Kerr modes with pair creation on an infinite decorated chain of three sites per cell

The a are boson annihilation operators, with no limit on the numbers n = a†a. H is the sum of h over all shifts of the site numbers by multiples of 3. Enclose the ground-state energy per cell, e₀, for
  (a) h = 4a₁†a₁ + 4a₂†a₂ + 3a₁†²a₁² + a₂†²a₂² + a₃†²a₃² − (2a₁a₂ + 3a₁a₃ + 2a₁a₄ + 8a₁² + 2a₂a₃ + 2a₂² + 2a₃a₄ + 8a₃² + h.c.)
  (b) h = a₁†a₁ − 4a₂†a₂ − 4a₃†a₃ + a₁†²a₁² + a₂†²a₂² + a₃†²a₃² − (2a₁a₂ + 2a₁a₃ + 2a₁a₄ + 2a₂a₃ + 4a₂² + 6a₃a₄ + h.c.)
  (c) h = −8a₁†a₁ − 2a₂†a₂ − 8a₃†a₃ + 2a₁†²a₁² + 3a₂†²a₂² + a₃†²a₃² − (4a₁a₂ + 2a₁a₃ + 3a₁a₄ + 12a₁² + 4a₂a₃ + 3a₃a₄ + h.c.)
  (d) h = 4a₁†a₁ − 2a₂†a₂ + 4a₃†a₃ + 2a₁†²a₁² + 2a₂†²a₂² + a₃†²a₃² − (6a₁a₂ + 6a₁a₃ + 6a₁a₄ + 8a₁² + a₂a₃ + 2a₂² + 6a₃a₄ + 8a₃² + h.c.)

Bounds are rounded outwards (lower ones down, upper ones up). Percentages come from the rounded numbers as printed.

(a) With |A|² = A†A, put each term that changes the n's into a square:
  2|a₁ − a₂†|² = 2 + 2a₁†a₁ + 2a₂†a₂ − (2a₁a₂ + h.c.)
  (1/2)|3a₁ − 2a₃†|² = 2 + (9/2)a₁†a₁ + 2a₃†a₃ − (3a₁a₃ + h.c.)
  2|a₁ − a₄†|² = 2 + 2a₁†a₁ + 2a₄†a₄ − (2a₁a₄ + h.c.)
  |2a₂ − a₃†|² = 1 + 4a₂†a₂ + a₃†a₃ − (2a₂a₃ + h.c.)
  (1/3)|2a₃ − 3a₄†|² = 3 + (4/3)a₃†a₃ + 3a₄†a₄ − (2a₃a₄ + h.c.)
  2|−4 + a₁²|² = 32 + 2a₁†²a₁² − (8a₁² + h.c.)
  (2/3)|−3 + a₂²|² = 6 + (2/3)a₂†²a₂² − (2a₂² + h.c.)
  (4/5)|−10 + a₃²|² = 80 + (4/5)a₃†²a₃² − (8a₃² + h.c.)
Since a†²a² = n(n − 1), what is left, up to shifts, is −128 and a function of each whole number n:
  n₁(n₁ − 1) − (19/2)n₁ ≥ −55/2, at n₁ = 5
  (1/3)n₂(n₂ − 1) − 2n₂ ≥ −4, at n₂ = 3
  (1/5)n₃(n₃ − 1) − (13/3)n₃ ≥ −77/3, at n₃ = 11
The squares are nonnegative, so adding all this gives e₀ ≥ −1111/6 ≥ −185.1667.

For an upper bound, take coherent states with α = (2, 1.5, 3) in every cell, which replace each a and a† by its α. Then ⟨h⟩ = 4·4 + 4·2.25 + 3·16 + 5.0625 + 81 − 4·3 − 6·6 − 4·4 − 16·4 − 4·4.5 − 4·2.25 − 4·6 − 16·9 = −163.9375.

Hence −185.1667 ≤ e₀ ≤ −163.9375, a gap of 13% of the trial energy's depth below the vacuum (at 0).

(b) Take
  2|a₁ − a₂†|² = 2 + 2a₁†a₁ + 2a₂†a₂ − (2a₁a₂ + h.c.)
  2|a₁ − a₃†|² = 2 + 2a₁†a₁ + 2a₃†a₃ − (2a₁a₃ + h.c.)
  2|a₁ − a₄†|² = 2 + 2a₁†a₁ + 2a₄†a₄ − (2a₁a₄ + h.c.)
  2|a₂ − a₃†|² = 2 + 2a₂†a₂ + 2a₃†a₃ − (2a₂a₃ + h.c.)
  6|a₃ − a₄†|² = 6 + 6a₃†a₃ + 6a₄†a₄ − (6a₃a₄ + h.c.)
  (1/2)|−8 + a₂²|² = 32 + (1/2)a₂†²a₂² − (4a₂² + h.c.)
What is left, up to shifts, is −46 and
  n₁(n₁ − 1) − 13n₁ ≥ −49, at n₁ = 7
  (1/2)n₂(n₂ − 1) − 8n₂ ≥ −36, at n₂ = 8
  n₃(n₃ − 1) − 14n₃ ≥ −56, at n₃ = 7
So e₀ ≥ −187.

For an upper bound, take coherent states with α = (2.6, 2.8, 2.6) in every cell. Then ⟨h⟩ = 6.76 − 4·7.84 − 4·6.76 + 45.6976 + 61.4656 + 45.6976 − 4·7.28 − 4·6.76 − 4·6.76 − 4·7.28 − 8·7.84 − 12·6.76 = −154.9392.

Hence −187 ≤ e₀ ≤ −154.9392, a gap of 21% of the trial energy's depth below the vacuum (at 0).

(c) Take
  2|a₁ − 2a₂†|² = 8 + 2a₁†a₁ + 8a₂†a₂ − (4a₁a₂ + h.c.)
  2|a₁ − a₃†|² = 2 + 2a₁†a₁ + 2a₃†a₃ − (2a₁a₃ + h.c.)
  3|a₁ − a₄†|² = 3 + 3a₁†a₁ + 3a₄†a₄ − (3a₁a₄ + h.c.)
  2|2a₂ − a₃†|² = 2 + 8a₂†a₂ + 2a₃†a₃ − (4a₂a₃ + h.c.)
  (1/4)|4a₃ − 3a₄†|² = 9/4 + 4a₃†a₃ + (9/4)a₄†a₄ − (3a₃a₄ + h.c.)
  (12/11)|−11 + a₁²|² = 132 + (12/11)a₁†²a₁² − (12a₁² + h.c.)
What is left, up to shifts, is −597/4 and
  (10/11)n₁(n₁ − 1) − (81/4)n₁ ≥ −123, at n₁ = 12
  3n₂(n₂ − 1) − 18n₂ ≥ −36, at n₂ = 3
  n₃(n₃ − 1) − 16n₃ ≥ −72, at n₃ = 8
So e₀ ≥ −1521/4 = −380.25.

For an upper bound, take coherent states with α = (3.4, 1.6, 2.8) in every cell. Then ⟨h⟩ = −8·11.56 − 2·2.56 − 8·7.84 + 2·133.6336 + 3·6.5536 + 61.4656 − 8·5.44 − 4·9.52 − 6·11.56 − 24·11.56 − 8·4.48 − 6·9.52 = −333.2864.

Hence −380.25 ≤ e₀ ≤ −333.2864, a gap of 14% of the trial energy's depth below the vacuum (at 0).

(d) Take
  (1/2)|3a₁ − 4a₂†|² = 8 + (9/2)a₁†a₁ + 8a₂†a₂ − (6a₁a₂ + h.c.)
  6|a₁ − a₃†|² = 6 + 6a₁†a₁ + 6a₃†a₃ − (6a₁a₃ + h.c.)
  6|a₁ − a₄†|² = 6 + 6a₁†a₁ + 6a₄†a₄ − (6a₁a₄ + h.c.)
  (1/2)|2a₂ − a₃†|² = 1/2 + 2a₂†a₂ + (1/2)a₃†a₃ − (a₂a₃ + h.c.)
  6|a₃ − a₄†|² = 6 + 6a₃†a₃ + 6a₄†a₄ − (6a₃a₄ + h.c.)
  (4/5)|−10 + a₁²|² = 80 + (4/5)a₁†²a₁² − (8a₁² + h.c.)
  (1/2)|−4 + a₂²|² = 8 + (1/2)a₂†²a₂² − (2a₂² + h.c.)
  (2/3)|−12 + a₃²|² = 96 + (2/3)a₃†²a₃² − (8a₃² + h.c.)
What is left, up to shifts, is −421/2 and
  (6/5)n₁(n₁ − 1) − (49/2)n₁ ≥ −275/2, at n₁ = 11
  (3/2)n₂(n₂ − 1) − 12n₂ ≥ −30, at n₂ = 4
  (1/3)n₃(n₃ − 1) − (17/2)n₃ ≥ −117/2, at n₃ = 13
So e₀ ≥ −873/2 = −436.5.

For an upper bound, take coherent states with α = (3, 2, 3.5) in every cell. Then ⟨h⟩ = 4·9 − 2·4 + 4·12.25 + 2·81 + 2·16 + 150.0625 − 12·6 − 12·10.5 − 12·9 − 16·9 − 2·7 − 4·4 − 12·10.5 − 16·12.25 = −380.9375.

Hence −436.5 ≤ e₀ ≤ −380.9375, a gap of 15% of the trial energy's depth below the vacuum (at 0).